Casimir bounds for Ni₈ as a ring of 4 with a dangling site on each vertex

All 8 sites are Ni²⁺ (s = 1). H = Σ J Sᵢ·Sⱼ over 8 bonds (model values, cm⁻¹):
J = 12 on 1–2, 1–4, 2–3, 3–4
J = −8 on 1–5, 2–6, 3–7, 4–8
Bound E₀, the lowest of its 6561 energies, by splitting H into solvable pieces.

Bounds are rounded outwards (lower ones down, upper ones up). Gaps, the slack and its shares come from the printed numbers.

If H is a sum of pieces, E₀ is at least the sum of their lowest eigenvalues. S(A) sums the spins on the sites A, so S(A)² = Σ s(s+1) + 2Σ Sᵢ·Sⱼ. Two such spins of sizes a and b, coupled to c (written a ⊗ b → c), have S(A)·S(B) = [c(c+1) − a(a+1) − b(b+1)]/2. Images are under the 8 symmetries generated by (2 4)(6 8) and (1 2)(3 4)(5 6)(7 8).

Minimizing each bond, E₀ ≥ −4×12×1×(1 + 1) − 4×8×1×1 = −128. That would need S₁·S(2,4) = −2×2 = −4, below its minimum −3.

A star is a site with some of its neighbours. A linear program shares the couplings among stars:
  6 S₁·S(2,4) ≥ −6×1×(2 + 1) = −18; likewise S₂·S(1,3), S₃·S(2,4) and S₄·S(1,3)
  −8 S₁·S₅ ≥ −8×1×1 = −8; likewise S₂·S₆, S₃·S₇ and S₄·S₈
Pairs in several pieces get their full J: 2×6 = 12 on 1–2 (and pairs equivalent by symmetry). So E₀ ≥ −4×18 − 4×8 = −104. Bicliques such as S(1,3)·S(2,4) gain nothing.

Any state's mean energy bounds E₀ from above. A collinear state with 2, 4, 6, 8 down satisfies every bond and gives −4×12 − 4×8 = −80. In a coupled state Sᵢ acts as gᵢS(A) (projection theorem), with g = 1 at first. Joining A to B adds the energy K times the product S(A)·S(B), where K = Σ J gᵢgⱼ over the bonds between them:
  Align S(1,3,5,7) to 4: g = 1/4, inner bonds −2×8×1 = −16.
  Align S(2,4,6,8) to 4: g = 1/4, inner bonds −2×8×1 = −16.
  S(1,3,5,7) with S(2,4,6,8), 4 ⊗ 4 → 0: product (0 − 20 − 20)/2 = −20, K = 4×12×(1/4)×(1/4) = 3, energy −60.
So E₀ ≤ −2×16 − 60 = −92, with S = 0.

method | certified E₀ | relative gap to −95.493
8 bonds | ≥ −128.000 | 34%
+ 16 stars | ≥ −104.000 | 8.9%
+ 1 biclique | ≥ −104.000 | 8.9%
+ mixtures of S(A)², S(B)², S(A)·S(B) (<0.1 s) | ≥ −104.000 | 8.9%
SDP, ⟨O†O⟩ ≥ 0 for O linear in the spins (7 moments, <0.1 s) | ≥ −160.001 | 68%
SDP, O quadratic (78 moments, 0.1 s) | ≥ −95.822 | 0.34%
collinear | ≤ −80.000 | 16%
coupled | ≤ −92.000 | 3.7%
diagonalization (blocks ≤ 280, <0.1 s) | −95.494 to −95.493 | 0

Uncertified ⟨Sᵢ·Sⱼ⟩, averaged over images, in the ground state (coupled state in brackets): −1.369 (−1.250) on 1–2, 0.930 (1.000) on 1–5. The last split's slack, −95.493 + 104 = 8.507, divides among its pieces by how far their means in that state (from unrounded correlations) exceed their minima:
piece | mean | minimum | share with images
6 S₁·S(2,4) | −16.43 | −18 | 74%
−8 S₁·S₅ | −7.44 | −8 | 26%

Diagonalization finds S = 0 for the ground state. It puts other total spins, led by 1, above −94.540, so at least 0.953 cm⁻¹ higher.